Gap of an XYZ ferromagnet at its factorizing field on the square–octagon lattice

Spins ½ sit on the square–octagon lattice (each site has 2 square bonds and 1 linking bond). H sums a term h over the bonds: P + (2/3)Q, where P projects on |↑↑⟩ − 3|↓↓⟩ and Q on the singlet. Bound the least nonzero level Δ in the limit of large tori.

All bounds are rounded outwards (lower ones down, upper ones up). The percentage width comes from the printed bounds.

In Pauli matrices, h = 5/12 − (19/60)XX′ − (1/60)YY′ + (1/12)ZZ′ − (1/5)(Z + Z′). The two uniform products of |↑⟩ ± (√3/3)|↓⟩ have zero energy, and overlap by 1/2 per site.

Upper bounds. Call one ground state's spin 0 and the orthogonal spin 1. Then h gives 01 the energy 19/30 and 11 the energy 2/5, with amplitude −1/30 for 01 ↔ 10 and −√3/5 for 01 ↔ 11. Waves of a few flips become orthogonal to both ground states on large tori. One flip spread evenly over all sites costs 3 × 3/5 = 9/5. The normalized uniform waves of one flip, two on square bonds and two on linking bonds have the matrix [[9/5,−2√3/5,−√6/5], [−2√3/5,44/15,0], [−√6/5,0,44/15]], whose lowest level gives Δ ≤ 1.35. Bloch waves of all configurations within 1, 2, 3, 4 moves of one flip (10, 32, 113, 429 per cell, 0.2 s) give 1.35, 1.24, 1.19, 1.17, and 51.8% of the best one's weight is on single flips. Allowing up to 5 moves gains nothing in the first 3 digits.

Lower bounds come from H² ≥ γH. In H², products of disjoint bonds are ≥ 0, and adjacent ones obey {h,h′} ≥ −c(h + h′), with c set by the worse parity sector of three spins:
on ↑↑↑, ↓↓↑, ↓↑↓, ↑↓↓: h + h′ = [[6,−9,0,−9], [−9,37,−10,0], [0,−10,20,−10], [−9,0,−10,37]]/30, {h,h′} = [[18,−117,180,−117], [−117,540,−370,181], [180,−370,200,−370], [−117,181,−370,540]]/900, c = 0.3433 ≤ 0.344
Also (2/3)h ≤ h² ≤ h. So each bond is left with γ = 2/3 − 4 × 0.344 ≈ −0.71, which proves nothing.

Knabe's argument squares the star of bonds at each site, which counts each adjacent pair once and each h² twice. The star of 3 has gap (25 − √319)/15 ≥ 0.475. Then each bond is left with γ = 0.475 + 0.475 − 1 ≈ −0.050, which proves nothing.
The squares of bonds have gap ≥ 0.795 (a root of 75x³ − 525x² + 1054x − 544). Square each instead, correct the count of h², and pay c for the adjacent pairs left over. Then the weakest bonds, the linking ones, are left with γ = 2/3 − 4 × 0.344 ≈ −0.71, which proves nothing.

A semidefinite program instead splits H² − γH, sharing out its nearby products and each P and Q among clusters so that every cluster's operator is ≥ 0:
clusters added | shapes so far | unknown weights | Δ ≥ | seconds
three connected sites | 2 | 6 | fails (≈ −0.51) | 0.02
a site with its neighbours and all their mutual bonds | 3 | 12 | 0.0977 | 0.04
loops of 4 and 8 sites | 5 | 26 | 0.405 | 0.7
all connected sets of 4 | 8 | 47 | 0.405 | 0.6
all connected sets of 5 | 15 | 133 | 0.454 | 0.8
Without the products of disjoint bonds, the last row would give 0.115.

So 0.454 ≤ Δ ≤ 1.17, a width of 61% of the upper bound.